A moment bootstrap for the t–J model on the plaquette ladder at n = 1/2

Spin-½ electrons move on an infinite one-dimensional lattice with sites A, B, C and D in each cell, and the operators c are projected so that no site is doubly occupied. Each cell's bonds, with the far end's cell offset in brackets, are of three types:
  α (in plaquettes): A–B, C–D, with t = 1, J = 2
  β (in plaquettes): A–C, B–D, with t = 1, J = 2
  γ (between plaquettes): B–A(1), D–C(1), with t = 0.8, J = 1.28
Each site has three bonds.

  H = Σ_bonds [−t T_ij + J(S_i·S_j − (1/4) n_i n_j)],

with T_ij = Σ_σ (c†_iσ c_jσ + h.c.), n_i = n_i↑ + n_i↓ and S_i the spin at i. There are n = 1/2 electrons per site, or 2 per cell, and e is the ground-state energy per site. Which families of operators raise the lower bound on e most?

Bounds on e are rounded outwards (lower ones down, upper ones up), and a tiny safety margin can shift even round values. Gaps and percentages come from the rounded bounds.

For any operators O_a, the matrix ⟨O_a† O_b⟩ is positive semidefinite. The expectation values (moments) of a ground state averaged over the symmetries of H obey this. So the least energy of all symmetric moments that do, and that have the given density, is a lower bound, which a sum of squares certifies. Sites are named by position, so B1 is site B of cell 1. The equation of motion
  [c↑(A1), H] = −0.8 c↑(B0) − [c↑(B1) + c↑(C1)] − 0.32 n(B0) c↑(A1) + 0.64(S(B0)·σ c(A1))↑ + 0.4 n(A1) c↑(B0) − 0.8(S(A1)·σ c(B0))↑ − 0.5 [n(B1) + n(C1)] c↑(A1) + ([S(B1) + S(C1)]·σ c(A1))↑ + 0.5 n(A1) [c↑(B1) + c↑(C1)] − (S(A1)·σ [c(B1) + c(C1)])↑
suggests which O to try, with σ the Pauli matrices.

Positive density matrices on single bonds, kept throughout, give e ≥ −1.4001. At that optimum the amplitudes g = ⟨c†_i↑ c_j↑⟩ around a site have Σg² = 2 × 0.043² + 0.250² ≈ 0.066, within Pauli's limit ⟨n↑⟩(1 − ⟨n↑⟩) = 0.250 × 0.750 ≈ 0.188. Operators are taken from windows: those of radius 0 to 7, counted in bonds, around the sites B0 A1 hold 2, 6, 10, 14, 18, 22, 26 and 30 sites. Taking as O every c_i and c†_i in the largest window gains nothing at this precision. That optimum has Σg² = 0.018² + 0.021² + 0.250² ≈ 0.063. The site is empty, spin up or spin down with probabilities 0.500, 0.250 and 0.250, and Cauchy–Schwarz limits Σg² to 0.500 × 0.250 ≈ 0.125.

Upper bounds come from trial states. Uncorrelated sites, filled at random, have energy −0.165. A Fermi sea with one fixed spin direction on each site in a tripled cell (a net spin of 0.08 per site, densities that differ by up to 0.81 on equivalent sites) gives e ≤ −0.7465. Matrix-product states of bond dimension 16, 40 and 100 give e ≤ −1.0963, −1.0999 and −1.1002. A gap is the distance from a lower bound to −1.1002, relative to the energy −0.165 + 1.1002 = 0.9352 gained over the uncorrelated sites.

Each round now tries every remaining family and keeps the best. One-site operators fill the window of radius 3, and the others that of radius 2, which has 12 bonds. Here a pair i, j is a bond; a triple i, j, k is any three connected sites; l is two bonds from i; ñ_i = n_i − 2/3. Adjoints and all spin components are included. The 5-site ρ is the density matrix of the sites A0 B0 C0 D0 A1. A ground state also has ⟨[H, O]⟩ = 0, which is tried for number-conserving O of low degree whose equation needs no new moments. Trials above a size limit were skipped. Each entry is the rise of the rounded lower bound, in percent of the distance 0.2999 from −1.4001 to the upper bound, and 0 stands for anything under 0.05.
family | new moments at first | round 1 | round 2 | round 3 | round 4
{n_i, S_i, c†_i c_j} | 168 | 14.8 | 1.4 | 0.1 | 0
c_i c_j | 44 | 0 | 0 | 0 | 0
ñ_i c_j | 164 | 6.0 | 0.6 | 1.4 | 0.7
S_i c_j | 224 | 69.1 | 5.5 | kept | kept
S_i S_j | 57 | 0 | 0 | 0 | 0
ñ_i ñ_j c_k | 705 | 4.0 | 0.8 | not tried | not tried
c_i c_l | 70 | 0 | 0 | 0 | 0
ñ_i c_l | 225 | 0 | 0.1 | 0.6 | not tried
S_i c_l | 321 | 0 | 2.3 | 2.7 | kept
5-site ρ | 528 | 81.3 | kept | kept | kept
⟨[H, O]⟩ = 0 | 0 | no equations | 0 | 0.1 | 0
Once 5-site ρ is in, the gain from S_i c_l grows from 0% to 2.3%. Once S_i c_j is in, the gain from ñ_i c_j grows from 0.6% to 1.4%. Most of what S_i c_j offered in round 1 is also supplied by 5-site ρ. Most of what {n_i, S_i, c†_i c_j} offered in round 1 is also supplied by 5-site ρ.

In the ladder each row adds to those above it. The last columns are some uncertified means at one optimum. Sums and limits use their unrounded values.
added | moments | largest matrix | seconds for this solve alone | lower bound | gap | T_ij on α | S_i·S_j on α | T_ij on β | S_i·S_j on β | T_ij on γ | Σg² | its Cauchy–Schwarz limit
bonds only | 10 | 2 | <0.1 | −1.4001 | 32% | 0.173 | −0.310 | 0.173 | −0.310 | 1.000 | 0.066 | 0.125
c_i | 51 | 30 | <0.1 | −1.4001 | 32% | 0.070 | −0.349 | 0.085 | −0.343 | 1.000 | 0.063 | 0.125
5-site ρ | 579 | 30 | 0.8 | −1.1564 | 6.0% | 0.483 | −0.132 | 0.590 | −0.110 | 0.489 | 0.051 | 0.125
S_i c_j | 757 | 54 | 1 | −1.1400 | 4.3% | 0.554 | −0.100 | 0.549 | −0.138 | 0.430 | 0.050 | 0.125
S_i c_l | 1206 | 82 | 3 | −1.1319 | 3.4% | 0.542 | −0.103 | 0.549 | −0.135 | 0.416 | 0.048 | 0.125
ñ_i c_j | 1510 | 106 | 5 | −1.1299 | 3.2% | 0.546 | −0.101 | 0.555 | −0.134 | 0.413 | 0.049 | 0.125
A spin with three neighbours has Σ_j S_i·S_j ≥ −1.25. In the row 'c_i', a site holds a spin with probability 0.500, which allows −0.625, yet the sum is −0.692. The later rows respect this to 0.01.

From the bound −1.1299 after round 4, leaving out c_i costs 0.0257; S_i c_j costs 0.0161; 5-site ρ costs 0.0155; S_i c_l costs 0.0059; ñ_i c_j costs 0.0020.

The gap 0.0297 of the best bound splits among the terms of H by the difference of their uncertified means:
term | coefficient per site | mean in the bound | in the best trial state | part of the gap
T_ij on α bonds | −0.5 | 0.54552 | 0.61227 | −0.0334
S_i·S_j on α bonds | 1 | −0.10102 | −0.09188 | 0.0091
n_i n_j on α bonds | −0.25 | 0.19902 | 0.17434 | 0.0062
T_ij on β bonds | −0.5 | 0.55524 | 0.59165 | −0.0182
S_i·S_j on β bonds | 1 | −0.13396 | −0.14201 | −0.0081
n_i n_j on β bonds | −0.25 | 0.20949 | 0.19882 | 0.0027
T_ij on γ bonds | −0.4 | 0.41263 | 0.27588 | 0.0547
S_i·S_j on γ bonds | 0.64 | −0.06574 | −0.03501 | 0.0197
n_i n_j on γ bonds | −0.16 | 0.22026 | 0.23982 | −0.0031
These approximate parts add up to 0.0296.

Result: −1.1299 ≤ e ≤ −1.1002, a gap of 3.2%. The best mean-field energy found, −0.7465, is too high by 0.3537 to 0.3834.